Consistent marginals for the spin-1 XXZ bond-alternating chain with a field along z and a field along x

Each cell n ∈ ℤ has spins aₙ and bₙ of length 1 (ħ = 1), and

H = Σₙ [aˣₙbˣₙ + aʸₙbʸₙ − 0.5 aᶻₙbᶻₙ − 0.25 (bˣₙaˣₙ₊₁ + bʸₙaʸₙ₊₁) + 0.125 bᶻₙaᶻₙ₊₁ − aᶻₙ − bᶻₙ − aˣₙ − bˣₙ].

Bound the ground-state energy per cell, e, by requiring a cluster's density matrix to look translation invariant.

Gaps and percentages come from the printed, rounded numbers, unless stated otherwise.

On the consecutive sites a₁, b₁, a₂, b₂ (written a₁…b₂), sharing each term equally among its copies gives

K = (1/2) (aˣ₁bˣ₁ + aʸ₁bʸ₁ + aˣ₂bˣ₂ + aʸ₂bʸ₂) − (1/4) (aᶻ₁bᶻ₁ + aᶻ₂bᶻ₂ + bˣ₁aˣ₂ + bʸ₁aʸ₂) + (1/8) bᶻ₁aᶻ₂ − (1/2) (aᶻ₁ + aᶻ₂ + bᶻ₁ + bᶻ₂ + aˣ₁ + aˣ₂ + bˣ₁ + bˣ₂),

whose translates add up to H. The lowest of the 81 levels of K is −2.88856. So e ≥ −2.88856 (bounds are verified and rounded outwards). Averaged over translations, the true state has the same reduced density matrix (marginal) on a₁b₁ and a₂b₂, and minimizing ⟨K⟩ under that condition raises the bound to −2.84643. To see what matters, each row below requires one more operator to have the same mean on all its copies in the cluster. Each was picked for its gain and simplicity, from up to 13 tried at that step.

operator | copies' means in the previous optimal density matrix | e ≥ | part of the full gain so far | lost if only this row is dropped (from unrounded values)
aᶻₙbˣₙ | 0.63, 0.14 | −2.85130 | 88% | 1%
aˣₙbᶻₙ | 0.33, 0.42 | −2.84782 | 97% | 3%
(aˣₙ)² | 0.595, 0.588 | −2.84777 | 97% | 0.8%
(bˣₙ)² | 0.588, 0.595 | −2.84772 | 97% | 0.3%
aˣₙ(bˣₙ)² | 0.307, 0.303 | −2.84769 | 97% | 0.5%
aᶻₙ | 0.876, 0.870 | −2.84744 | 98% | 2%
aˣₙ | 0.468, 0.464 | −2.84682 | 99% | 1%

The multipliers of these conditions add terms that cancel between translates. Rounded, they give the certificate

K′ = 0.5 (aˣ₁bˣ₁ + aʸ₁bʸ₁) + 0.5 (aˣ₂bˣ₂ + aʸ₂bʸ₂) − 0.25 aᶻ₁bᶻ₁ − 0.25 aᶻ₂bᶻ₂ − 0.25 (bˣ₁aˣ₂ + bʸ₁aʸ₂) + 0.125 bᶻ₁aᶻ₂ − 0.25 aᶻ₁ − 0.75 aᶻ₂ − 0.5 bᶻ₁ − 0.5 bᶻ₂ − 0.25 aˣ₁ − 0.75 aˣ₂ − 0.5 bˣ₁ − 0.5 bˣ₂ − 0.25 aˣ₁bᶻ₁ + 0.25 aˣ₂bᶻ₂.

The multiplier of aᶻₙbˣₙ rounds to zero. The multiplier of (aˣₙ)² rounds to zero. The multiplier of (bˣₙ)² rounds to zero. The multiplier of aˣₙ(bˣₙ)² rounds to zero. The lowest of the 81 levels of K′ is −2.84867. So e ≥ −2.84867. The last row's −2.84682 uses the multipliers before rounding, and the full −2.84643 uses all the conditions, in separate certificates.

Matrix-product states of bond dimension χ give e ≤ −2.84554 (χ = 2), −2.84559 (χ = 4) and −2.84560 (χ = 8 to 32). The best product state found has −2.83329, so the correlation energy is about 0.01231. The table's three lower bounds impose no condition, equal means for the terms of H, and equal marginals. The gap from the third to −2.84560 is given relative to the correlation energy.

best cluster tried of each length | states | no condition | terms of H | marginals | gap | time
a₁b₁a₂ | 27 | −3.102 | −2.84831 | −2.84767 | 17% | 0.3 s
a₁…b₂ | 81 | −2.88856 | −2.8469 | −2.84643 | 6.7% | 0.05 s
a₁…a₃ | 243 | −2.941 | −2.84608 | −2.84581 | 1.7% | 0.9 s

Hence −2.84581 ≤ e ≤ −2.84560. The lower bound comes from the marginals on a₁…a₃, by a separate certificate that is not printed. On a₁…a₃, operators outside H close 56% of the gap left at −2.84608.

uncertified mean (a selection) | optimum on 4 spins | on 5 | trial state
aˣₙbˣₙ + aʸₙbʸₙ | 0.189 | 0.191 | 0.192
aᶻₙbᶻₙ | 0.786 | 0.788 | 0.789
bˣₙaˣₙ₊₁ + bʸₙaʸₙ₊₁ | 0.236 | 0.231 | 0.228
bᶻₙaᶻₙ₊₁ | 0.759 | 0.762 | 0.764
aᶻₙ | 0.875 | 0.876 | 0.877
bᶻₙ | 0.875 | 0.876 | 0.877
aˣₙ | 0.464 | 0.464 | 0.464
bˣₙ | 0.464 | 0.464 | 0.464

The optimum has entropy under 0.01 bits on a₁…b₂ but 0.04 on a₁b₁, a drop that no translation-invariant state can have. On a₁…a₃ the drop is 0.029 bits.

With coefficient g on O = aˣₙ + bˣₙ, equal marginals within a₁…a₃ and freshly optimized trial states with χ ≤ 16 give:

g | e ≥ | e ≤ | product state | gap | ⟨O⟩ at the optimum | in the trial state
−0.25 | −2.404461 | −2.404453 | −2.404364 | 9.0% | 0.236 | 0.236
−0.5 | −2.493187 | −2.493119 | −2.491880 | 5.5% | 0.474 | 0.473
−1 | −2.84581 | −2.84560 | −2.83329 | 1.7% | 0.928 | 0.927
−1.5 | −3.40581 | −3.40563 | −3.37180 | 0.53% | 1.293 | 1.293
−2 | −4.119140 | −4.119054 | −4.065172 | 0.16% | 1.541 | 1.541